Exactly solvable pieces for the mixed-spin (1/2, 1) Heisenberg model on a 4/9-depleted body-centred cubic lattice, J = (1, 1)

Spins 1/2 (A sites) and 1 (B sites) sit on an infinite body-centred cubic lattice with 4/9 of its sites removed. Its 3D cell has five sites (A, B1 to B4), and B3(−1,0,0) is B3 shifted by (−1,0,0) cells. Each cell's twelve bonds form two symmetry classes:
class 1, J₁ = 1: B1–B3, B1–B3(−1,0,0), B2–B4, B2–B4(−1,0,0) (making chains)
class 2, J₂ = 1: A–B1, A–B1(1,0,0), A–B2, A–B2(−1,0,0), A–B3(0,−1,0), A–B3(−1,−1,0), A–B4(0,0,−1), A–B4(−1,0,−1) (making one-dimensional strands)
H = Σ J Sᵢ·Sⱼ counts each bond once, with ħ = 1. Bound the ground-state energy per site, e.

Decimal bounds are rounded outwards (lower ones down, upper ones up). Gaps and percentages come from the printed numbers.

Let cₖ be the mean of ⟨S·S⟩ over class k. The classes have 4/5 and 8/5 bonds per site, so e = (4/5)c₁ + (8/5)c₂. An operator inequality on a small piece, averaged over its symmetry copies, constrains c₁ and c₂ in any state. Minimizing e under such constraints gives a lower bound. A piece's sites are numbered as listed, and a sum of spins shares its letter with its quantum number.

Single bonds allow −2 ≤ c₁ ≤ 1 for spins 1 and 1 and −1 ≤ c₂ ≤ 1/2 for spins 1/2 and 1, so e ≥ −16/5, with the optimum c = (−2, −1).

Stars.
(a) On the four-arm star {B1, A, A(−1,0,0), B3, B3(−1,0,0)}, K = S₂+S₃+S₄+S₅ and T = S₁+K give S₁·K = (1/2)T(T+1) − (1/2)K(K+1) − 1, with minimum −4 at (K, T) = (3, 2) (next −3 at (2, 1), then −2 at (1, 0)). Its bonds 1–4, 1–5 (class 1) and 1–2, 1–3 (class 2) give 2c₁ + 2c₂ ≥ −4, which the last optimum's −6 violates.
(b) On the eight-arm star {A, B1, B2, B1(1,0,0), B2(−1,0,0), B3(0,−1,0), B4(0,0,−1), B3(−1,−1,0), B4(−1,0,−1)}, K = S₂+…+S₉ and T = S₁+K give S₁·K = (1/2)T(T+1) − (1/2)K(K+1) − 3/8, with minimum −9/2 at (K, T) = (8, 15/2) (next −4 at (7, 13/2), then −7/2 at (6, 11/2)). Its eight bonds of class 2 give 8c₂ ≥ −9/2, which the last optimum's −8 violates.
By (a) and (b), e = (2/5)(2c₁ + 2c₂) + (1/10)(8c₂) ≥ −8/5 − 9/20 = −41/20, now at c = (−23/16, −9/16).

Complete multipartite pieces.
(c) On the square {A, B3, B1, B1(1,0,0)} (opposite corners first), K = S₁+S₂, L = S₃+S₄ and T = K+L give K·L = (1/2)T(T+1) − (1/2)L(L+1) − (1/2)K(K+1), with minimum −9/2 at (K, L, T) = (3/2, 2, 1/2) (next −3 at (3/2, 2, 3/2)). Its bonds 2–3, 2–4 (class 1) and 1–3, 1–4 (class 2) give 2c₁ + 2c₂ ≥ −9/2, which the last optimum's −4 satisfies.
They gain nothing, as c = (−23/16, −9/16) still satisfies both inequalities kept for these pieces. The other is 8c₂ ≥ −5, from equal weights on the complete bipartite graph of 2 + 4 sites {A, A(1,0,0), B2, B1(1,0,0), B3(0,−1,0), B4(0,0,−1)}.

Trial states give upper bounds.
Put B1 and B2 down and A, B3 and B4 up, reversing with each step along the second or third axis. Then 4 of 4 and 8 of 8 bonds are antiparallel, so c = (−1, −1/2) and e ≤ −8/5 = −1.6.
On each antiparallel bond, with i up and j down, now apply exp(−2iθ SˣᵢSʸⱼ), and write s = sin θ, u = cos θ. These gates commute, and a partner of spin S shortens a site's mean spin by u^(2S). Summing 2S over a site's partners gives m = 16 (A) and 6 (B1, B2, B3, B4). With g = uᵐ⁻¹, a gated bond's ⟨S·S⟩ is multiplied by gᵢgⱼ + s(gᵢ + gⱼ):
  c₁ = −u¹⁰ − 2su⁵
  c₂ = −(1/2)u²⁰ − (1/2)su⁵ − (1/2)su¹⁵
At s = 0.12, c ≈ (−1.16150, −0.54417) and e ≤ −1.7998.

Each row keeps the pieces above it, except in the last column. Gaps run from the exact fractions above to the −1.7998 of the gated state, relative to its magnitude.
pieces added | inequalities kept for these pieces (the strongest for each left side) | e ≥ | gap | e ≥ from these and single bonds
single bonds | 4 | −3.2000 | 78% | −3.2000
stars | 5 | −2.0500 | 14% | −2.0500
complete multipartite pieces | 2 | −2.0500 | 14% | −2.3000
The last column also rests on:
  for complete multipartite pieces, e = (2/5)(2c₁ + 2c₂) + (1/10)(8c₂) ≥ −9/5 − 1/2 = −23/10
Of the inequalities kept in all rows together, three aren't printed above, as no bound in the table needs them.

So −2.0500 ≤ e ≤ −1.7998. The gated state leaves slack 0.5887 in (a) and 0.1466 in (b). Multiplied by 2/5 and 1/10, that is 94% and 6% of the gap of 0.2502. With e ≤ −1.7998, single bonds and the lettered inequalities force −1.751 ≤ c₁ ≤ −1.124; −0.563 ≤ c₂ ≤ −0.249. Separable pairs have c₁ ≥ −1, so there are entangled bonds in class 1.

Varying J₂ alone also uses:
  2c₁ ≥ −3, from equal weights on the two-arm star {B1, B3, B3(−1,0,0)}
The bound is then a broken line:
J₂ | optimal c | e ≥
0 to 1/2 | (−3/2, −1/2) | −6/5 − (4/5)J₂
1/2 to 2 | (−23/16, −9/16) | −23/20 − (9/10)J₂